Three lower bounds compared for a quartic single well

(a) A particle on the line has H = −d²/dx² + V with V = x⁴/2 − x³/20 + 2x (ħ²/2m = 1). E₀ is its lowest energy. Bound E₀ by a solvable potential, by a factorization and by Temple's inequality.
(b) As in (a), with V = x⁴/2 − x³/2 + 2x.

Bounds are rounded outwards (lower ones down, upper ones up), and energy variances are rounded up. Gaps, percentages and ratios of misses come from the rounded numbers as printed.

(a) The harmonic potential V₀ = x² + 5x/3 has levels eₙ = (2n + 1) − 25/36. Since
  V − V₀ + 5/6 = x⁴/2 − x³/20 − x² + x/3 + 5/6 = (1/2)(x² − x/20 − 7/6)² + (99/800)(x + 10/9)² + x²/24 ≥ 0
min–max gives E₀ ≥ 11/36 − 5/6 = −19/36.

For real W(x), integrating ‖ψ′ + Wψ‖² by parts gives H = A†A + U, with A = d/dx + W and U = V + W′ − W². As A†A ≥ 0, E₀ ≥ inf U, and a number lies under U if the difference can be written with no negative term. With W = kx² + bx + a, U = (1/2 − k²)x⁴ − (2bk + 1/20)x³ − (2ak + b²)x² + (−2ab + 2k + 2)x + b − a², and inf U is largest near a = 0.778, b = 0.654 and k = −0.500. For W = −x²/2 + 19x/30 + 23/30,
  W′ = 19/30 − x and W² = x⁴/4 − 19x³/30 − 329x²/900 + 437x/450 + 529/900
  U = x⁴/4 + 7x³/12 + 329x²/900 + 13x/450 + 41/900
  U − 1/30 = (1/4)x²(x + 7/6)² + (91/3600)(x + 4/7)² + 1/252 ≥ 0
so E₀ ≥ 1/30 > 0.033.

Let E₁ be the next level. The harmonic potential V₀ = 49x²/36 + 49x/27 has levels eₙ = (7/6)(2n + 1) − 49/81. Since
  V − V₀ + 268/225 = x⁴/2 − x³/20 − 49x²/36 + 5x/27 + 268/225 = (x + 6/5)²[(1/2)(x − 5/4)² + 119/2592] + 743x²/8100 ≥ 0
min–max gives E₁ ≥ 469/162 − 268/225 = 6901/4050 > 5/3. If E₁ ≥ ρ, then (H − E₀)(H − ρ) ≥ 0, so a state of mean energy η < ρ and variance σ² gives Temple's bounds η − σ²/(ρ − η) ≤ E₀ ≤ η.

For ψ = (1 + x/3)φ with φ = e^(−3(x + 1)²/4), Hψ = (x⁵/6 + 29x⁴/60 − 4x³/5 − 37x²/12 − 7x/4 + 1/4)φ. Averaging over the normalized φ², x is Gaussian with mean −1 and variance 1/3, so ⟨x⟩ = −1, ⟨x²⟩ = 4/3, ⟨x³⟩ = −2, ⟨x⁴⟩ = 10/3, ⟨x⁵⟩ = −6, ⟨x⁶⟩ = 104/9, ⟨x⁷⟩ = −212/9, ⟨x⁸⟩ = 1364/27, ⟨x⁹⟩ = −340/3 and ⟨x¹⁰⟩ = 2384/9. Then
  ‖ψ‖² = ⟨x²/9 + 2x/3 + 1⟩ = 4/27 − 2/3 + 1 = 13/27
  (ψ, Hψ) = ⟨x⁶/18 + 59x⁵/180 + 13x⁴/60 − 329x³/180 − 11x²/3 − 5x/3 + 1/4⟩ = 52/81 − 59/30 + 13/18 + 329/90 − 44/9 + 5/3 + 1/4 = 131/1620
  ‖Hψ‖² = ⟨x¹⁰/36 + 29x⁹/180 − 119x⁸/3600 − 1621x⁷/900 − 5263x⁶/1800 + 133x⁵/40 + 1807x⁴/144 + 1247x³/120 + 73x²/48 − 7x/8 + 1/16⟩ = 596/81 − 493/27 − 40579/24300 + 85913/2025 − 68419/2025 − 399/20 + 9035/216 − 1247/60 + 73/36 + 7/8 + 1/16 = 12491/97200
so η = (131/1620)/(13/27) = 131/780 and σ² = (12491/97200)/(13/27) − (131/780)² < 0.239. Thus E₀ ≥ 131/780 − 0.239/(5/3 − 131/780) > 0.008.

So 0.033 ≤ E₀ ≤ 0.168, a gap of 8.5% of the zero-point energy (1.59). Numerically (uncertified) E₀ ≈ 0.1344. On the same scale the lower bounds −0.528, 0.033 and 0.008 miss it by 42%, 6.4% and 7.9%, and the upper by 2.1%. Here the factorization comes 0.1264/0.1014 ≈ 1.2 times closer than Temple's inequality.

(b) The harmonic potential V₀ = x² + 4x/3 has levels eₙ = (2n + 1) − 4/9. Since
  V − V₀ + 3/4 = x⁴/2 − x³/2 − x² + 2x/3 + 3/4 = (1/2)(x² − x/2 − 7/6)² + (1/24)(x + 1)² + 1/36 ≥ 0
min–max gives E₀ ≥ 5/9 − 3/4 = −7/36.

With W = kx² + bx + a, U = (1/2 − k²)x⁴ − (2bk + 1/2)x³ − (2ak + b²)x² + (−2ab + 2k + 2)x + b − a², and inf U is largest near a = 0.635, b = 0.797 and k = −0.535. For W = −17x²/30 + 11x/15 + 3/5,
  W′ = 11/15 − 17x/15 and W² = 289x⁴/900 − 187x³/225 − 32x²/225 + 22x/25 + 9/25
  U = 161x⁴/900 + 149x³/450 + 32x²/225 − x/75 + 28/75
  U − 11/30 = (x + 1)²[(2/75)(x − 1/2)² + 137x²/900] + x²/100 ≥ 0
so E₀ ≥ 11/30 > 0.366.

The harmonic potential V₀ = 36x²/25 + 144x/125 has levels eₙ = (6/5)(2n + 1) − 144/625. Since
  V − V₀ + 13/10 = x⁴/2 − x³/2 − 36x²/25 + 106x/125 + 13/10 = (1/2)(x² − x/2 − 8/5)² + (7/200)(x + 24/35)² + 31/8750 ≥ 0
min–max gives E₁ ≥ 2106/625 − 13/10 = 2587/1250 > 2.

For ψ = φ = e^(−3(x + 1/3)²/4), (H − 1)ψ = (x⁴/2 − x³/2 − 9x²/4 + x/2 + 1/4)φ. Averaging over the normalized φ², x is Gaussian with mean −1/3 and variance 1/3, so ⟨x⟩ = −1/3, ⟨x²⟩ = 4/9, ⟨x³⟩ = −10/27, ⟨x⁴⟩ = 46/81, ⟨x⁵⟩ = −166/243, ⟨x⁶⟩ = 856/729, ⟨x⁷⟩ = −3844/2187 and ⟨x⁸⟩ = 21820/6561. Then
  (ψ, (H − 1)ψ) = ⟨x⁴/2 − x³/2 − 9x²/4 + x/2 + 1/4⟩ = 23/81 + 5/27 − 1 − 1/6 + 1/4 = −145/324
  ‖(H − 1)ψ‖² = ⟨x⁸/4 − x⁷/2 − 2x⁶ + 11x⁵/4 + 77x⁴/16 − 5x³/2 − 7x²/8 + x/4 + 1/16⟩ = 5455/6561 + 1922/2187 − 1712/729 − 913/486 + 1771/648 + 25/27 − 7/18 − 1/12 + 1/16 = 76891/104976
so η = 1 − 145/324 = 179/324 and σ² = 76891/104976 − (145/324)² < 0.533. Thus E₀ ≥ 179/324 − 0.533/(2 − 179/324) > 0.184.

So 0.366 ≤ E₀ ≤ 0.553, a gap of 12% of the zero-point energy (1.60). Numerically (uncertified) E₀ ≈ 0.4634. On the same scale the lower bounds −0.195, 0.366 and 0.184 miss it by 41%, 6.1% and 17%, and the upper by 5.6%. Here the factorization comes 0.2794/0.0974 ≈ 2.9 times closer than Temple's inequality.